Blume–Capel model on the square bilayer, with J₁, J₁′, J₂, J₂′, h and D

The infinite square bilayer consists of the integer points (x, y, z) with z = 0 or 1, with metric R² = x² + y² + z². Each site has a spin S = 0 or ±1, and H = Σ J SᵢSⱼ + Σ D Sᵢ² − Σ h Sᵢ, counting each pair once, with couplings labelled by symmetry class.

class | R² | example | pairs per site
1 | 1 | (0,0,0) to (1,0,0), Δz = 0 | 2
1′ | 1 | (0,0,0) to (0,0,1), Δz = ±1 | 1/2
2 | 2 | (0,0,0) to (1,0,1), Δz = ±1 | 2
2′ | 2 | (0,0,0) to (1,1,0), Δz = 0 | 2

Bound the ground-state energy per site, E₀, for (J₁, J₁′, J₂, J₂′, h, D) = (3, 1, −2, 3, 12, 1), (6, 6, 2, 3, 24, 11), (5, 4, 2, 3, 19, 4) and (6, 3, −3, 4, 17, 4).

With spatial averages M = ⟨S⟩, Q = ⟨S²⟩ and C = ⟨SᵢSⱼ⟩, the energy per site is E = 2J₁C₁ + (1/2)J₁′C₁′ + 2J₂C₂ + 2J₂′C₂′ − hM + DQ. An inequality that holds in every state of a small cluster can be averaged over all the cluster's symmetry images. That makes it a linear constraint on these moments in any configuration, periodic or not. Below, a, b, c, … are the values on a cluster's sites, in order, and brackets give the classes of their pairs. Each step adds a constraint that the last optimum violates, and minimizes E again. The steps were picked from a wider search, with the final certificate known.

For (3, 1, −2, 3, 12, 1), E = −12M + Q + 6C₁ + (1/2)C₁′ − 4C₂ + 6C₂′. Term by term, E ≥ −57/2 at the moments (M, Q, C₁, C₁′, C₂, C₂′) = (1, 0, −1, −1, 1, −1).
On the site a (0,0,0), the integer N = a has ⟨N⟩ = M and ⟨N²⟩ = Q, so N(N−1) ≥ 0 gives L₁ = −M + Q ≥ 0. It was −1 at the last optimum; now linear programming gives E ≥ −55/2 at (1, 1, −1, −1, 1, −1).
On (0,0,0), (1,1,0) [in class 2′], (a+b)(a+b−1) ≥ 0 gives L₂ = −M + Q + C₂′ ≥ 0. It was −1; now E ≥ −43/2 at (1, 1, −1, −1, 1, 0).
On (0,0,0), (1,0,0) [in class 1], (a+b)(a+b−1) ≥ 0 gives L₃ = −M + Q + C₁ ≥ 0. It was −1; now E ≥ −31/2 at (1, 1, 0, −1, 1, 0).
On (0,0,0), (0,0,1) [in class 1′], (a+b)(a+b−1) ≥ 0 gives L₄ = −M + Q + C₁′ ≥ 0. It was −1, but (0, 1, −1, −1, 1, −1) still reaches −31/2.
On the equilateral triangle a (1,0,0), b (0,1,0), c (0,0,1) [ac, bc in class 2; ab in 2′], ab − ac − bc ≥ −1 in all 3³ states, so L₅ = 1 − 2C₂ + C₂′ ≥ 0. It was −2; now E ≥ −13 at (1, 1, 0, 0, 1/2, 0).
On the sites of L₂, −a − b + ab ≥ −1 in all 3² states, so L₆ = 1 − 2M + C₂′ ≥ 0. It was −1; now E ≥ −23/2 at (0, 1, −1, −1, 0, −1).
On the square a (0,0,0), b (1,0,0), c (0,1,0), d (1,1,0) [ab, ac, bd, cd in 1; ad, bc in 2′], N = a+b+c+d has ⟨N⟩ = 4M and ⟨N²⟩ = 4Q + 8C₁ + 4C₂′, so (N−1)(N−2) ≥ 0 gives L₇ = 1 − 6M + 2Q + 4C₁ + 2C₂′ ≥ 0. It was −3; now E ≥ −15/2 at (1, 1, 1/4, 0, 1, 1).
On the sites of L₄, −a − b + ab ≥ −1 in all 3² states, so L₈ = 1 − 2M + C₁′ ≥ 0. It was −1; now E ≥ −7 at (1, 1, 1/4, 1, 1, 1).
The certificate is E + 7 = 2L₅ + L₆ + (3/2)L₇ + (1/2)L₈ + 2(1 − Q), in which no term is negative. From above, a search of periodic cells suggests S = −1 at (0,0,0), (0,1,1); otherwise S = +1, with periods (2,0,0), (0,2,0) (8-site cell). Per cell SᵢSⱼ sums to 0 over 16, 0 over 4, 8 over 16 and 0 over 16 pairs, and the moments are (1/2, 1, 0, 0, 1/2, 0), so E₀ = −7.
Relative to the ordering energy (a uniformly random configuration’s energy minus this one’s), 2/3 + 7 = 23/3, the gap went 280%, 267%, 189%, 111%, 111%, 78%, 59%, 6.5%, 0, and dropping one constraint reopens it to 52% (L₅), 13% (L₆), 59% (L₇) or 6.5% (L₈). The simpler choice of S = −1 where y + z ≡ 0 mod 2; otherwise S = +1 (4-site cell) has moments (0, 1, 0, −1, 0, −1), so the certificate's nonzero term is L₇ = 1, and it lies (3/2)·1 = 3/2 above the lower bound.

For (6, 6, 2, 3, 24, 11), E = −24M + 11Q + 12C₁ + 3C₁′ + 4C₂ + 6C₂′. With L₁ to L₈, E ≥ −15/2 at (1/2, 1/2, 0, 0, −1, 1/2).
On (0,0,0), (1,0,1) [in class 2], (a+b)(a+b−1) ≥ 0 gives L₉ = −M + Q + C₂ ≥ 0. It was −1; now E ≥ −5 at (0, 1, −1, −1, −1, 1/2).
On the square a (0,0,0), b (1,0,0), c (0,0,1), d (1,0,1) [ab, cd in 1; ac, bd in 1′; ad, bc in 2], N = a+b+c+d has ⟨N⟩ = 4M and ⟨N²⟩ = 4Q + 4C₁ + 4C₁′ + 4C₂, so (N−1)(N−2) ≥ 0 gives L₁₀ = 1 − 6M + 2Q + 2C₁ + 2C₁′ + 2C₂ ≥ 0. It was −3; now E ≥ −17/4 at (−3/4, 1/4, −1, −1, −1, −1).
On (0,0,0), (1,0,0), (0,1,0) [ab, ac in 1; bc in 2′], (a+b+c)(a+b+c−1) ≥ 0 gives L₁₁ = −3M + 3Q + 4C₁ + 2C₂′ ≥ 0. It was −3; now E ≥ −13/4 at (1/4, 1/4, 0, 0, 0, 0).
The certificate is E + 13/4 = (7/6)L₂ + (2/3)L₄ + (25/12)L₇ + (5/3)L₉ + (7/6)L₁₀ + (1/3)L₁₁. Take S = +1 at (0,0,0), (1,1,1); otherwise S = 0, with periods (2,0,0), (0,2,0) (8-site cell). Per cell SᵢSⱼ sums to 0 over 16, 0 over 4, 0 over 16 and 0 over 16 pairs, which matches the optimum, so E₀ = −13/4.
Relative to the ordering energy, 22/3 + 13/4 = 127/12, the gap went 40%, 17%, 9.4%, 0, and dropping one constraint reopens it to 4.1% (L₂), 19% (L₇), 9.4% (L₉), 17% (L₁₀) or 9.4% (L₁₁). Dropping just L₄ costs nothing. For general couplings the multipliers are (2J₁′ + 8J₂ + 20J₂′ − 4J₁ − h − 3D)/6 on L₂, (2h + 6D − 4J₁ − J₁′ − 16J₂ − 16J₂′)/6 on L₄, (5h + 3D − 4J₁ − 4J₁′ − 16J₂ − 16J₂′)/12 on L₇, (h + 3D − 2J₁ − 2J₁′ − 2J₂ − 8J₂′)/3 on L₉, (2J₁ + 2J₁′ + 8J₂ + 8J₂′ − h − 3D)/6 on L₁₀ and (4J₁ + J₁′ + 4J₂ + 4J₂′ − 2h)/6 on L₁₁. Varying h alone, the proof holds for 22 ≤ h ≤ 25.

For (5, 4, 2, 3, 19, 4), E = −19M + 4Q + 10C₁ + 2C₁′ + 4C₂ + 6C₂′. With L₁ to L₁₁, E ≥ −9 at (0, 1, −1/4, −1/4, −1, −1).
On the square a (0,0,0), b (1,0,0), c (0,0,1), d (1,0,1), add these lines, whose means follow the arrows:
  −(a + b + c + d) → −4M
  ab + cd → 2C₁
  ac + bd → 2C₁′
  ad + bc → 2C₂
Over 3⁴ states the least sum is −2, so L₁₂ = 1 − 2M + C₁ + C₁′ + C₂ ≥ 0. It was −1/2; now E ≥ −8 at (0, 1, −1/4, 1/4, −1, −1).
On the sites of L₇, N = a+b+c+d has ⟨N⟩ = 4M and ⟨N²⟩ = 4Q + 8C₁ + 4C₂′, so N(N−1) ≥ 0 gives L₁₃ = −M + Q + 2C₁ + C₂′ ≥ 0. It was −1/2; now E ≥ −29/4 at (1/4, 1, −1/8, 3/8, −3/4, −1/2).
On the regular tetrahedron a (0,0,0), b (1,1,0), c (1,0,1), d (0,1,1), add:
  −(a + b + c + d) → −4M
  ac + ad + bc + bd → 4C₂
  ab + cd → 2C₂′
Over 3⁴ states the least sum is −2, so L₁₄ = 1 − 2M + 2C₂ + C₂′ ≥ 0. It was −3/2; now E ≥ −23/4 at (1/4, 3/4, 0, −1/2, 0, −1/2).
The certificate is E + 23/4 = L₆ + (7/4)L₇ + 2L₁₂ + (1/2)L₁₃ + L₁₄. Take S = −1 at (0,0,0), (1,1,1); S = 0 at (1,0,0), (0,1,1); otherwise S = +1, with periods (2,0,0), (0,2,0) (8-site cell). Per cell SᵢSⱼ sums to 0 over 16, −2 over 4, 0 over 16 and −8 over 16 pairs, which matches the optimum, so E₀ = −23/4.
Relative to the ordering energy, 8/3 + 23/4 = 101/12, the gap went 39%, 27%, 18%, 0, and dropping one constraint reopens it to 1.5% (L₆), 31% (L₇), 4.5% (L₁₂), 3.0% (L₁₃) or 18% (L₁₄). For general couplings the multipliers are (J₁′ + 4D − 4J₁)/6 on L₄, (J₁′ + 6J₂′ − J₁ − 3J₂ − 2D)/3 on L₆, (h + D − J₁′ − 4J₂′)/4 on L₇, (2J₁ + J₁′ − 2D)/3 on L₁₂, (4J₁ + 2J₁′ + 12J₂′ − 3h − D)/6 on L₁₃ and (6J₂ + 2D − 2J₁ − J₁′)/6 on L₁₄. Varying J₂′ alone, the proof holds for 11/4 ≤ J₂′ ≤ 19/4. Below 11/4 the structure is beaten by S = −1 at (0,0,0), (1,1,1); otherwise S = +1, with periods (2,0,0), (0,2,0) (8-site cell), with moments (1/2, 1, 0, 0, 0, 0). Above 19/4 it is beaten by S = −1 where y + z ≡ 0 mod 2; otherwise S = +1 (4-site cell), with moments (0, 1, 0, −1, 0, −1).

For (6, 3, −3, 4, 17, 4), E = −17M + 4Q + 12C₁ + (3/2)C₁′ − 6C₂ + 8C₂′. With L₁ to L₁₄, E ≥ −37/4 at (1/4, 1, −3/4, −1/2, 7/8, 3/4).
On the square a (0,0,0), b (1,0,0), c (0,1,0), d (1,1,0), add:
  −(a + b + c + d) → −4M
  ab + ac + bd + cd → 4C₁
  ad + bc → 2C₂′
Over 3⁴ states the least sum is −2, so L₁₅ = 1 − 2M + 2C₁ + C₂′ ≥ 0. It was −1/4; now E ≥ −17/2 at (1/2, 1, −1/2, 0, 1, 1).
On the sites of L₃, −a − b + ab ≥ −1 in all 3² states, so L₁₆ = 1 − 2M + C₁ ≥ 0. It was −1/2, but (1/4, 3/4, −1/2, −1/2, 3/4, 1/2) still reaches −17/2.
On the regular tetrahedron a (0,0,0), b (1,1,0), c (1,0,1), d (0,1,1) [ac, ad, bc, bd in 2; ab, cd in 2′], N = a+b−c−d has ⟨N⟩ = 0 and ⟨N²⟩ = 4Q − 8C₂ + 4C₂′, so N(N−1) ≥ 0 gives L₁₇ = Q − 2C₂ + C₂′ ≥ 0. It was −1/4; now E ≥ −31/4 at (1/4, 3/4, −1/2, −1/2, 5/8, 1/2).
The certificate is E + 31/4 = (1/4)L₇ + (3/2)L₈ + (1/2)L₁₃ + 4L₁₅ + 2L₁₆ + 3L₁₇. Take S = −1 at (0,0,0), (0,1,1); S = 0 at (1,1,0), (1,0,1); otherwise S = +1, with periods (2,0,0), (0,2,0) (8-site cell). Per cell SᵢSⱼ sums to −8 over 16, −2 over 4, 10 over 16 and 8 over 16 pairs, which matches the optimum, so E₀ = −31/4.
Relative to the ordering energy, 8/3 + 31/4 = 125/12, the gap went 14%, 7.2%, 7.2%, 0, and dropping one constraint reopens it to 0.80% (L₇), 4.8% (L₈), 9.6% (L₁₅), 7.2% (L₁₆) or 7.2% (L₁₇). Dropping just L₁₃ costs nothing. As C₂′ = 1/2 + (1/2)L₇ − L₁₃ + L₁₅ − 2L₁₆, any configuration within ε of E₀ has 1/2 − 2ε ≤ C₂′ ≤ 1/2 + 2ε.

The searches whose results were kept took 0.7 s.